Bounds on the charge gap of tetravinylethylene in the extended Hubbard model

The molecule is C₁₀H₁₂, with the SMILES C=CC(C=C)=C(C=C)C=C. Its 10 carbons, numbered in that order, have one π orbital each, and the nine bonds are 1–2–3–4–5, 6–7–8, 9–10, 3–6 and 6–9. The Hamiltonian is H = −Σ tᵢⱼhᵢⱼ + U Σ nᵢ↑nᵢ↓ + V Σ (nᵢ − 1)(nⱼ − 1), where hᵢⱼ = Σσ (c†ᵢσ cⱼσ + h.c.) hops along a bond. The hopping tᵢⱼ is 0.9 on 2–3, 3–4, 6–7 and 6–9, and 1.1 on the other bonds, with U = 8 and V = 1.5 on the bonds.

E(N) is the lowest energy of this finite lattice model with N π electrons and any spin. We bound Δ = E(11) + E(9) − 2E(10), the model's ionization energy less its electron affinity.

Bounds are rounded outwards (lower ones down, upper ones up). Differences and percentages come from the printed numbers.

The Hückel levels are ±2.134, ±1.461, ±1.100 (twice) and ±0.427, so 10 free electrons close a shell below a gap of 0.854. Atom by atom, the frontier orbitals are (0.38, 0.15, −0.40, 0.15, 0.38, −0.40, 0.15, 0.38, 0.15, 0.38) at −0.427 and (0.38, −0.15, −0.40, −0.15, 0.38, 0.40, 0.15, −0.38, 0.15, −0.38) at 0.427. The interaction alone is least for occupations such as 1111111110, 1111111111 and 2111111111, with 9, 10 and 11 electrons. The graph is bipartite, so particle–hole symmetry gives E(11) = E(9) + 8.

energy | N = 9 | N = 10 | N = 11 | second difference
free electrons | −12.017 | −12.444 | −12.017 | 0.854
least interaction energy | 0 | 0 | 8 | 8
best determinant found (upper bounds) | −3.918 | −2.779 | 4.082 | 5.722
Lanczos vector (upper bounds) | −5.454 | −3.960 | 2.546 | 5.012

The Lanczos vectors have spins 1/2, 0 and 1/2. To prove Δ > 0, lower bounds on E(9) and E(11) must add up to more than 2×(−3.960) = −7.920. For each N we minimize ⟨H⟩ over moments for which ⟨A†B⟩ is a positive semidefinite matrix and ⟨A†(Σnᵢ − N)⟩ = 0, averaging over the eight permutations of the atoms that preserve H, and verify the dual solution in interval arithmetic. For N = 9 and 11 every multiplet has a member with total Sᶻ = ½, so that is fixed too. Rung 0 draws A and B from 1, cᵢσ, nᵢ, nᵢ↑nᵢ↓, cᵢ↑cᵢ↓ and the spins Sᵢ, and each later rung adds a family, all together with adjoints, spin-rotated images and i ↔ j.

rung | added | most moments | seconds | E(9) ≥ | E(10) ≥ | E(11) ≥ | Δ ≥ | Δ ≤
0 | – | 150 | 0.6 | −13.129 | −12.444 | −5.129 | −10.338 | 21.980
1 | nᵢ↓cᵢ↑ on the 10 atoms | 212 | 0.8 | −8.201 | −5.549 | −0.201 | −0.482 | 8.190
2 | c†c and cc on all 45 pairs (the D, Q and G conditions) | 1394 | 62 | −6.362 | −4.244 | 1.638 | 3.196 | 5.580
3 | Sᶻᵢcⱼ↑ + S⁻ᵢcⱼ↓ on the 9 bonds | 1508 | 61 | −6.245 | −4.116 | 1.755 | 3.430 | 5.324
4 | nᵢcⱼ↑ on the 9 bonds | 1709 | 63 | −5.938 | −4.084 | 2.062 | 4.044 | 5.260
5 | c†ⱼ↓cᵢ↑cᵢ↓ on the 9 bonds | 1977 | 71 | −5.779 | −4.053 | 2.221 | 4.362 | 5.198
6 | Sᶻᵢcₖ↑ + S⁻ᵢcₖ↓ on the 10 pairs i, k two bonds apart | 2352 | 84 | −5.715 | −4.030 | 2.285 | 4.490 | 5.152
7 | the spin-½ parts of c†cc, one factor per atom, on the 10 connected triples | 3664 | 223 | −5.587 | −3.997 | 2.413 | 4.746 | 5.086

Rung 2 is the first to prove Δ > 0. By the last, 10 electrons are favoured over both 9 and 11 for every chemical potential between −3.960 + 5.587 = 1.627 and 2.413 + 3.960 = 6.373. From rung 2 on, the interaction provably widens the free gap of 0.854. Rung 2 shows that the determinants' 5.722 is too high. The last brackets on the three energies are 0.133, 0.037 and 0.133 wide, which makes that on Δ 0.340 wide, or 6.8% of the trial states' |Δ|.

Rung 6 gives these bounds when it is told less about the sector.

rung 6 with | E(9) ≥ | E(10) ≥ | E(11) ≥ | Δ ≥ | Δ ≤
no condition on Sᶻ | −5.772 | −4.030 | 2.228 | 4.376 | 5.152
only ⟨Σnᵢ⟩ = N | −5.772 | −4.030 | 2.228 | 4.376 | 5.152

These are some of the last rung's uncertified moments, with the symmetry-averaged trial states' in brackets.

moment | N = 9 | N = 10 | N = 11
⟨n₁⟩ | 0.935 (0.937) | 1.000 (1.000) | 1.065 (1.063)
⟨n₂⟩ | 0.918 (0.926) | 1.000 (1.000) | 1.082 (1.074)
⟨n₃⟩ | 0.794 (0.773) | 1.000 (1.000) | 1.206 (1.227)
Σ⟨nᵢ↑nᵢ↓⟩ | 0.423 (0.425) | 0.505 (0.502) | 1.423 (1.425)

For other values of V rung 6 gives:

V | E(9) | E(10) | E(11) | Δ ≥ | trial Δ | Δ ≤
0 | [−4.999, −4.853] | [−3.383, −3.334] | [3.001, 3.147] | 4.670 | 4.962 | 5.060
1 | [−5.418, −5.221] | [−3.787, −3.728] | [2.582, 2.779] | 4.620 | 5.014 | 5.132
2 | [−6.092, −5.735] | [−4.309, −4.222] | [1.908, 2.265] | 4.260 | 4.974 | 5.148
4 | [−9.111, −8.008] | [−6.395, −5.861] | [−1.111, −0.008] | 1.500 | 3.706 | 4.774
8 | [−33.594, −33.424] | [−33.616, −33.535] | [−25.594, −25.424] | 7.882 | 8.222 | 8.384